The order of 4 forms of AsHS, by two-sided energy bounds

A. HAsS lies in the yz plane, with z pointing from As to S and H on the +y side. It has As–H = 1.56 Å, As–S = 2.06 Å and ∠HAsS = 101°. Its state is the lowest ¹A′ in Cs, from 15a′² 16a′² 17a′² 18a′² 6a″² 19a′².
B. HAsS lies in the yz plane, with z pointing from As to S and H on the +y side. It has As–H = 1.54 Å, As–S = 2.18 Å and ∠HAsS = 92°. Its state is the lowest ³A″ in Cs, from 15a′² 16a′² 17a′² 18a′² 6a″² 19a′¹ 7a″¹.
C. HSAs lies in the yz plane, with z pointing from S to As and H on the +y side. It has S–H = 1.38 Å, S–As = 2.13 Å and ∠HSAs = 106°. Its state is the lowest ¹A′ in Cs, from 15a′² 16a′² 17a′² 18a′² 6a″² 19a′².
D. HSAs lies in the yz plane, with z pointing from S to As and H on the +y side. It has S–H = 1.36 Å, S–As = 2.24 Å and ∠HSAs = 96°. Its state is the lowest ³A″ in Cs, from 15a′² 16a′² 17a′² 18a′² 6a″² 19a′¹ 7a″¹.

At each geometry Ĥ is the Coulomb Hamiltonian of 12 electrons (38 more are frozen) in 9 orbitals: the highest occupied orbitals of restricted Hartree–Fock in cc-pVTZ, and the virtual combinations that complete the STO-3G space by largest overlap. Its rounded integrals define a finite-basis problem, not the continuum one. Bound the energy differences, in mEh, from k Lanczos steps on each Hartree–Fock (HF) determinant. Bounds are rounded outwards. Widths are taken from the printed bounds; other table entries, intermediate steps and diagnostics use unrounded values.

As exceptions, Ritz differences, bounds on differences and percentages based on them come from bounds that are already rounded.

Count each spectrum from its own HF energy (−2632.358 Eh for A), so that the first Lanczos element is a₁ = 0. Later diagonal elements are a_k, and off-diagonal ones b_k. β is the second level rounded down, proved by an untimed Cholesky factorization of the whole matrix with its lowest state lifted. Percentages are the largest uncertified weights of excitations.
form | HF energy | states | second level | β | largest part of b₁² | b₁ | a₂ | b₂
A | 0 | 1316 | 79% 6a″ → 7a″ | 164 | 13% 6a″² → 7a″² | 270.38 | 1181.13 | 539.48
B | 10.27034 | 1722 | 75% 18a′ → 19a′ | 45 | 13% 17a′² → 21a′² | 204.97 | 1176.45 | 445.72
C | 18.73876 | 1316 | 94% 19a′² → 7a″² | 86 | 14% 17a′² → 21a′² | 250.23 | 1280.87 | 538.87
D | −18.41005 | 1722 | 90% 18a′ → 19a′ | 117 | 24% 17a′² → 21a′² | 213.94 | 1316.02 | 480.01

The lowest Ritz value U is an upper bound, and Temple's U − σ²/(β − U) a lower one. Lehmann's, the best from the same moments, is the lowest level after adding the diagonal element that makes β an eigenvalue. Take k = 2. For A, U = 1181.13/2 − √(1181.13²/4 + 270.38²) ≈ −58.95, with the residual σ = 539.48×58.95/√(270.38² + 58.95²) = 114.92, so Temple gives −58.95 − 114.92²/222.95 ≈ −118.2. Lehmann's extra element is 164 + 539.48²/(1181.13 − 164 + 270.38²/164) = 362.9, which gives −108.7. For D, U = 1316.02/2 − √(1316.02²/4 + 213.94²) ≈ −33.91, with the residual σ = 480.01×33.91/√(213.94² + 33.91²) = 75.14, so Temple gives −33.91 − 75.14²/150.91 ≈ −71.4. Lehmann's extra element is 117 + 480.01²/(1316.02 − 117 + 213.94²/117) = 261.9, which gives −67.1.

To enclose the difference between D and A (uncertified, 13.36), start from that of the HF energies, add a bound on the first one's correlation energy, and subtract the opposite bound on the second's. The correlation energies shown use Lehmann's bound:
k | ms | correlation, A | correlation, D | Ritz difference (no bound) | Temple | Lehmann | width/difference
1 | 7 | [−445.8, 0] | [−391.2, 0] | −18.4 | [−409.7, 427.4] | [−409.7, 427.4] | 63
2 | 14 | [−108.7, −58.9] | [−67.1, −33.9] | 6.6 | [−31.0, 65.9] | [−26.7, 56.4] | 6.2
3 | 20 | [−78.5, −66.8] | [−44.4, −37.4] | 10.99 | [1.8, 27.2] | [3.9, 22.7] | 1.4
4 | 28 | [−73.3, −68.9] | [−40.5, −38.3] | 12.19 | [8.8, 20.1] | [9.9, 16.6] | 0.50
6 | 43 | [−71.26, −70.36] | [−39.22, −38.83] | 13.12 | [12.08, 15.48] | [12.72, 14.02] | 0.097
8 | 57 | [−70.87, −70.70] | [−39.081, −38.994] | 13.30 | [13.055, 13.706] | [13.208, 13.466] | 0.019
10 | 71 | [−70.816, −70.785] | [−39.047, −39.026] | 13.35 | [13.279, 13.453] | [13.327, 13.380] | 0.0040
12 | 89 | [−70.811, −70.805] | [−39.042, −39.037] | 13.36 | [13.343, 13.388] | [13.352, 13.364] | 0.00090

Against the uncertified −70.81 and −39.04, the printed upper bounds at k = 4 are off by 1.91 and 0.74, which cancel to 1.17 in their difference. In the enclosure they add, along with Lehmann's 2.49 and 1.46, to 6.6 before its own rounding. The first row to prove that D lies above A is k = 3. Hartree–Fock has them the other way round, by 18.4.

form | largest weights (uncertified) | correlation, k = 12 | above A | kJ/mol | CCSD(T), kJ/mol
A | 92% RHF and 3.1% 6a″² → 7a″² | [−70.811, −70.805] | 0 | 0 | 0
B | 94% ROHF | [−41.394, −41.323] | [39.681, 39.759] | [104.18, 104.39] | 99.9
C | 93% RHF and 1.0% 18a′ 6a″ → 7a″ 20a′ | [−56.374, −56.360] | [33.169, 33.190] | [87.08, 87.15] | 76
D | 96% ROHF | [−39.042, −39.037] | [13.352, 13.364] | [35.05, 35.09] | 31.6

No other symmetry of the same spin in this space falls below these bounds. The last column, uncertified, correlates the valence electrons in all of cc-pVTZ. It puts D 9.9% below the middle of its interval, an effect of the small space that the bounds do not cover.